Ground-state energy of a 3:1 mixture of point ions with Z = 3 and 4 in 3 dimensions

Classical point ions of the species P and Q, with charges Z = 3 and 4, fill space in the proportions 3:1. The pair energy is Z_i Z_j/r. A rigid background of charge density −1 neutralizes them, so a formula unit takes the volume 13. Bound E₀, the infimum of the energy per formula unit P₃Q over all periodic arrangements, with any cell.

Bounds are rounded outwards (lower ones down, upper ones up). Gaps and other differences come from the printed bounds.

Spread each charge over a ball of radius a. That can only lower the repulsions, and the smeared system's field energy is nonnegative. Undoing the self-energy and the change in the background's attraction leaves −3Z²/(5a) − 2πZa²/5 per particle (Onsager, Lieb and Narnhofer). With one radius for all, the best volume is ΣZ²/ΣZ = 43/13, so a = 0.9243 and E₀ ≥ −41.870 (bounds use the unrounded a). It's better to let each cover just the background that it neutralizes, which gives −0.9Z²/a:
species | a | bound per particle | number
P | 0.89470 | −9.0534 | 3
Q | 0.98475 | −14.6231 | 1
The sum is E₀ ≥ −41.784.

Neutral crystals can coexist as thick slabs, and their energies add. The table gives Ewald energies per particle. It has the pure crystals and the best compounds tried (overall or for this composition), whose free parameters are tuned within a range.
formula | structure type | if unmixed | change | value, at most
P | bcc | – | – | −9.01236
Q | bcc | – | – | −14.55693
PQ | CsCl | −11.78465 | −0.00078 | −11.78543
PQ₂ | MoSi₂ (c/a = 3.13) | −12.70874 | −0.00019 | −12.70893
P₂Q | MoSi₂ (c/a = 3.07) | −10.86055 | −0.00028 | −10.86083
P₃Q | BiF₃ | −10.39850 | 0.0074 | −10.39114
P₃Q | AuCu₃ | −10.39850 | 0.011 | −10.38779
P₃Q | Cr₃Si | −10.39850 | 0.031 | −10.36707
The lowest combination with the right composition is 2 P + PQ, with E ≤ −41.595. Here PQ is Pm-3m with a = 1.913, P at (0, 0, 0), Q at (1/2, 1/2, 1/2). This state is 0.189 above the better smearing bound. Overlaps account (from unrounded values) for 14.0% (P–P), 16.7% (P–Q) and under 0.1% (Q–Q), and field energy for the rest.

More generally, replace each pair energy by a smooth h_ij(r) that is no larger. If the matrix of Fourier transforms ĥ_ij(k) is positive semidefinite, the sum of h over all pairs and self-pairs is a sum of squares over k, so keeping k = 0 alone gives E₀ ≥ [Σ n_i n_j ∫(h_ij − v_ij)/13 − Σ n_i h_ii(0)]/2, where n = 3, 1 and v_ij is the true pair energy. A semidefinite program takes h_ij as a Gaussian-smoothed pair energy plus a polynomial in r² times a Gaussian, and interval arithmetic verifies it. Its dual is the relaxed optimum, a set of neighbour shells (uncertified, and counted only above 0.02 neighbours) that no crystal need have. The uniform balls aren't among these functions, which is why a low degree can do worse. The table has the nearest shell of each kind of pair. Gaps are relative to the size of the upper bound.
method | P around P | Q around P | Q around Q | lower bound | gap | seconds (per Gaussian width)
one radius | – | – | – | −41.870 | 0.66% | –
own radii | – | – | – | −41.784 | 0.45% | –
degree 3 | 12.2 at 1.67 | 2.59 at 1.78 | 9.03 at 1.88 | −41.824 | 0.55% | 0.3
degree 7 | 11 at 1.65 | 2.3 at 1.74 | 7.62 at 1.82 | −41.719 | 0.30% | 0.3
degree 15 | 8.51 at 1.64 | 4.4 at 1.73 | 1.64 at 1.82 | −41.708 | 0.27% | 0.8
degree 25 | 8.47 at 1.64 | 4.44 at 1.73 | 1.52 at 1.82 | −41.707 | 0.27% | 1.6
So −41.707 ≤ E₀ ≤ −41.595. For comparison, P has 8 P around P at 1.57; PQ has 6 P around P at 1.91, 8 Q around P at 1.66 and 6 Q around Q at 1.91.

Do the species mix? For one species with Z = 1 at density 1, the same method proves an energy ε of at least −1.44811 per particle. By scaling, a fully separated state, whatever its crystals, has E ≥ Σ n Z^(5/3) ε ≥ −41.706, and the pure crystals above give E ≤ −41.594. No trial state here is below −41.706, so the bounds only show that mixing saves at most 0.113 per formula unit.